Stretching zero-point energy of FCO⁺

Consider the 2 bonds of FCO⁺, leaving out all other motion: 1 is C–F (1.201 Å, a = 2.37 Å⁻¹); 2 is C–O (1.115 Å, a = 2.37 Å⁻¹). With Δrᵢ a bond's extension and aᵢ its Morse parameter, let xᵢ = aᵢΔrᵢ ∈ ℝ, pᵢ = −i∂/∂xᵢ and yᵢ = 1 − exp(−xᵢ). Wilson's kinetic matrix and B3LYP/def2-TZVPP force constants, rounded and without couplings under 0.4%, give symmetric matrices g and f. In cm⁻¹, H = p·gp + y·fy, with

p·gp = 12.9p₁² + 13.8p₂² − 16p₁p₂,
y·fy = 54500y₁² + 95400y₂² + 7000y₁y₂.

Bound its lowest eigenvalue E. All claims are about this model, not about experiment.

Bounds, including any figure marked "at least" or "at most", are rounded outwards (lower ones down, upper ones up); within lower bounds, ε and d·η/2 are rounded up, and the bonds' energies down, while the full N is shrunk slightly. The percentages below come from the printed numbers.

Uncoupled, each bond would be a Morse oscillator with energy √(gᵢᵢfᵢᵢ) − gᵢᵢ/4, in all 835.256 + 1143.947 = 1979.203. Since |2gᵢⱼpᵢpⱼ| ≤ ε(gᵢᵢpᵢ² + gⱼⱼpⱼ²) for ε = |gᵢⱼ|/√(gᵢᵢgⱼⱼ), and likewise for f, paying for the cross terms leaves the shares (0.4, 0.4) of the gᵢᵢ and (0.951, 0.951) of the fᵢᵢ. So E ≥ 515.85 + 706.29 = 1222.14, and with one quantum in bond 1 the next level is at least 2246.11.

Completing a square with any vector field F(x) gives p·gp ≥ div F − F·g⁻¹F. Take F = N(y − η) for a matrix N with diagonal d, so that div F = Σdᵢ(1 − yᵢ), and put η = f⁻¹d/2. What remains is a quadratic form, and

E ≥ tr N − d·η/2 whenever f − Nᵀg⁻¹N ⪰ 0.

For N = diag(508.3, 784.4) that matrix has the pivots 23200, 0.956, and E ≥ 1292.7 − 2.67. The choice N = √(gf) makes the matrix vanish. Its trace is half the sum of the harmonic frequencies 1219.0, 2523.6, which before their rounding is at least 1871.27. It has d = (771.72, 1099.55) and η = (0.00673, 0.00552), whose unrounded values give d·η/2 ≤ 5.63. A rounded version that passes the test exactly is N = [771.71, −383.72; −207.18, 1099.55], which gives 1865.63.

From above, take the product of exp(−bᵢ(1 − mᵢ)xᵢ + bᵢyᵢ), with b = (65, 83.14) and means ⟨y⟩ = m = (0.00732, 0.00574). Its energy is 986.55 (kinetic) + 986.60 (variances) + 6.36 (m·fm). Ritz's method multiplies it by polynomials in y. Each distance below is to the best opposite bound, 1865.72 or 1865.96, relative to the anharmonic correction 5.63.

method | bound | distance | time
N diagonal | ≥ 1290.03 | 10200% | 20 ms
N full (4 entries) | ≥ 1865.64 | 5.7% | 2 ms
degree 0 (1 function) | ≤ 1979.6 | 2020% | 10 ms
degree 2 (6 functions) | ≤ 1874.3 | 152% | 10 ms
degree 4 (15 functions) | ≤ 1866.70 | 17% | 10 ms
degree 6 (28 functions) | ≤ 1866.03 | 5.5% | 20 ms
degree 8 (45 functions) | ≤ 1865.96 | 4.3% | 10 ms

Temple's inequality, with the variance 87.53 at degree 8 and the next level's bound 2246.11, gives E ≥ 1865.72. That beats the full N. So 1865.72 ≤ E ≤ 1865.96 for FCO⁺, and the uncoupled value is too high by at least 110.

Relative to the diagonal, bonds 1 and 2 are coupled by −0.600 in g and 0.049 in f, and their y's have correlation −0.349 in the Ritz state. Ignoring it costs at most 580 from below (N diagonal) and at most 120 from above (a product).

Gaps and ratios use the printed bounds unless stated. Intermediate decimals and uncertified values are each rounded from full precision. The final lower bound is from Temple's inequality. The rounded N that is printed proves less.